Quenched free energy of a disordered monomer–dimer gas on a ladder

Dimers cover bonds of an infinite two-leg ladder without sharing sites. A step adds a rung, with weight u for a dimer on it, and x for each dimer from it to the next rung. Steps are independently of type A with u = 2 or B with u = 6, with probabilities 3/4 and 1/4, and x = 2 throughout. Bound γ = lim ⟨ln Z⟩/N = −βf per step.

Bounds are rounded outwards (lower ones down, upper ones up), as are the least and greatest ratios below. Gaps come from the printed numbers.

The state is the number of dimers that reach forward, 0, 1 or 2. From the old state (row) to the new (column), the transfer matrices are A = [3 4 4; 1 2 0; 1 0 0] and B = [7 4 4; 1 2 0; 1 0 0].

By Jensen, averaging Z itself bounds γ from above: (3/4)A + (1/4)B = [4 4 4; 1 2 0; 1 0 0] has the characteristic polynomial λ³ − 6λ² + 8 and top eigenvalue 5.7588, so γ ≤ 1.7508. Multiplying each type's matrix by some c > 0 only adds ⟨ln c⟩ to γ, but can improve this annealed bound (Morita). Annealing shifts the types' frequencies to 0.657 and 0.343, and c = (3, 2) counters that. It gives [41 44 44; 11 22 0; 11 0 0]/4, with eigenvalue 15.3096, and subtracting (3/4) ln 3 + (1/4) ln 2 leaves γ ≤ 1.7313. Such weights on runs of 2, 3 and 4 steps give 1.7310673, 1.7310662 and 1.7310660. From below, ln Z is convex in the entries' logarithms, so each entry may be replaced by its geometric mean: [3.70779 4 4; 1 2 0; 1 0 0] has eigenvalue 5.5536, and γ ≥ 1.7144.

End the product of matrices with the column e = (4, 1, 1), which doesn't change γ. A step M after the k steps W multiplies Z by a weighted mean of the ratios of WMe's components to We's, whatever came earlier. So the mean logarithms of the least and greatest ratio bound γ.
k = 0: Ae = (20, 6, 4): 4 to 6; Be = (36, 6, 4): 4 to 9. So ln 4 ≤ γ ≤ (3/4) ln 6 + (1/4) ln 9, or 1.386 ≤ γ ≤ 1.894.
k = 1: AAe = (100, 32, 20): 5 to 16/3; ABe = (148, 48, 36): 37/5 to 9; BAe = (180, 32, 20): 5 to 16/3; BBe = (292, 48, 36): 8 to 9. So (3/4) ln 5 + (3/16) ln(37/5) + (1/16) ln 8 ≤ γ ≤ (3/4) ln(16/3) + (1/4) ln 9, or 1.712 ≤ γ ≤ 1.805.
k = 2: AAAe = (508, 164, 100): 5 to 41/8; AABe = (780, 244, 148): 37/5 to 39/5; ABAe = (748, 244, 180): 5 to 61/12; ABBe = (1212, 388, 292): 97/12 to 303/37; BAAe = (908, 164, 100): 5 to 41/8; BABe = (1372, 244, 148): 37/5 to 61/8; BBAe = (1468, 244, 180): 5 to 61/12; BBBe = (2380, 388, 292): 97/12 to 595/73. So 1.712 ≤ γ ≤ 1.740.
k = 3: AAAAe = (2580, 836, 508): 645/127 to 209/41; AAABe = (3908, 1268, 780): 977/127 to 39/5; AABAe = (3940, 1236, 748): 197/39 to 309/61; AABBe = (6356, 1988, 1212): 497/61 to 303/37; ABAAe = (3780, 1236, 908): 227/45 to 309/61; ABABe = (5684, 1860, 1372): 7.598 to 465/61; ABBAe = (6100, 1956, 1468): 367/73 to 489/97; ABBBe = (9860, 3156, 2380): 789/97 to 595/73; BAAAe = (4612, 836, 508): 5.079 to 209/41; BAABe = (7028, 1268, 780): 317/41 to 39/5; BABAe = (6932, 1236, 748): 5.052 to 309/61; BABBe = (11204, 1988, 1212): 497/61 to 303/37; BBAAe = (7412, 1236, 908): 227/45 to 309/61; BBABe = (11172, 1860, 1372): 7.610 to 465/61; BBBAe = (11972, 1956, 1468): 367/73 to 489/97; BBBBe = (19380, 3156, 2380): 789/97 to 595/73. The unrounded ratios give 1.7298 ≤ γ ≤ 1.7348.

Gaps are relative to the plain annealed bound's excess over the last row's midpoint, 0.0197.
k | sequences | γ ≥ | γ ≤ | gap | time
3 | 16 | 1.7298 | 1.7348 | 25% | <0.01 s
4 | 32 | 1.7302 | 1.7316 | 7.1% | <0.01 s
5 | 64 | 1.73099 | 1.73125 | 1.3% | <0.01 s
6 | 128 | 1.731024 | 1.731089 | 0.33% | <0.01 s
7 | 256 | 1.731061 | 1.731075 | 0.071% | <0.01 s
8 | 512 | 1.7310639 | 1.7310672 | 0.017% | <0.01 s
10 | 2,048 | 1.73106586 | 1.73106603 | 0.00086% | 0.01 s

The periodic chain AABA = [629 820 604; 197 260 188; 119 156 116] grows at 1.7272 per step, below γ. Long pure stretches, with eigenvalues 5.0839 and 8.1425, give 1.7438, above γ.